A Delsarte–Yudin test of the mirrors of the reflection group G(6, 6, 3) as a ground state of 1/r³ on ℂP²

N = 18 pure states of a system with 3 levels act as classical particles. Unit vectors x and y have the distance r = √(1 − |⟨x,y⟩|²). The energy E sums 1/r³ over all 153 pairs, and E₀ is its minimum. The candidate is the states (|i⟩ + ω|j⟩)/√2 with i < j and ω⁶ = 1.

Bounds are rounded outwards (lower ones down, upper ones up). Unlike other decimals, differences from a bound (also as percentages) use its printed value.

On the same two levels, the other phases give |1 + ω|²/4 = 3/4, 1/4, 0, 1/4, 3/4. The 12 states that share one level give 1/4.

With t = |⟨x,y⟩|², a pair has f(t) = 1/(1 − t)^(3/2). The zonal polynomials of ℂP² are P₁ = (3t − 1)/2, P₂ = (10t² − 8t + 1)/3, P₃ = (35t³ − 45t² + 15t − 1)/4, P₄ = (126t⁴ − 224t³ + 126t² − 24t + 1)/5, … Decimals are calculated from unrounded values, and then rounded.
t | partners n | f | P₁ | P₂ | P₃ | P₄
0 | 1 | 1 | −1/2 | 1/3 | −1/4 | 1/5
1/4 | 14 | 1.5396 | −1/8 | −1/8 | 31/256 | −17/640
3/4 | 2 | 8 | 5/8 | 5/24 | −19/256 | −97/640
So E/N = ½ Σ n f = 19.277. The candidate's structure factors S_k = 1 + Σ n P_k are S₁ = 0, S₂ = 0, S₃ = 147/64, S₄ = 21/40, so it's a 2-design. Any configuration's S_k are sums of squares, and for h = Σ c_k P_k,
2E/N = 18c₀ − h(1) + Σ n (f − h) + Σ_(k≥1) c_k S_k.
A bound needs h ≤ f and c₁, c₂, … ≥ 0.

Interpolating f at its own 0, 1/4, 1/4, 3/4, 3/4 gives Newton coefficients 1, 2.1584, 3.6832, 21.333, 106.16, and h = 2.7158 + 7.2494 P₁ + 9.83 P₂ + 8.8412 P₃ + 4.2125 P₄. It proves E₀/N ≥ 8.01, and misses the candidate by (c₃S₃ + c₄S₄)/2 ≈ 11.3.

In an ideal 2-design, the 17 partners would have Σt = 5, Σt² = 2. Radau quadrature puts them at 0 and the root of 5t − 2, with weights 4.5, 12.5. The divided differences of f at 0, 2/5, 2/5 are
order 0: 1, 2.1517, 2.1517
order 1: 2.8791, 5.3791
order 2: 6.25
Newton's products expand as
t = 1/3 + (2/3) P₁
t(t − 2/5) = 1/30 + (4/15) P₁ + (3/10) P₂
So h = 2.168 + 3.5861 P₁ + 1.875 P₂. The slack f − h = t(t − 2/5)² f⁽³⁾(ξ)/6 is nonnegative, like every derivative of f. Hence E₀/N ≥ (18c₀ − h(1))/2 ≈ (18 × 2.168 − 7.6291)/2, and
15.69 ≤ E₀/N ≤ 19.28.

These bounds differ by 3.59, which is 24% of the 14.7 saved over random positions. Of the slack, 10.6% comes from t = 1/4 and 89.4% from t = 3/4. The candidate is not a ground state: numerical descent reaches a verified E/N ≤ 15.83, which is below the candidate's E/N by 3.45, or 96% of the gap. So 15.69 ≤ E₀/N ≤ 15.83.

Lower degrees give 14.3 (degree 1, contacts at 0.294).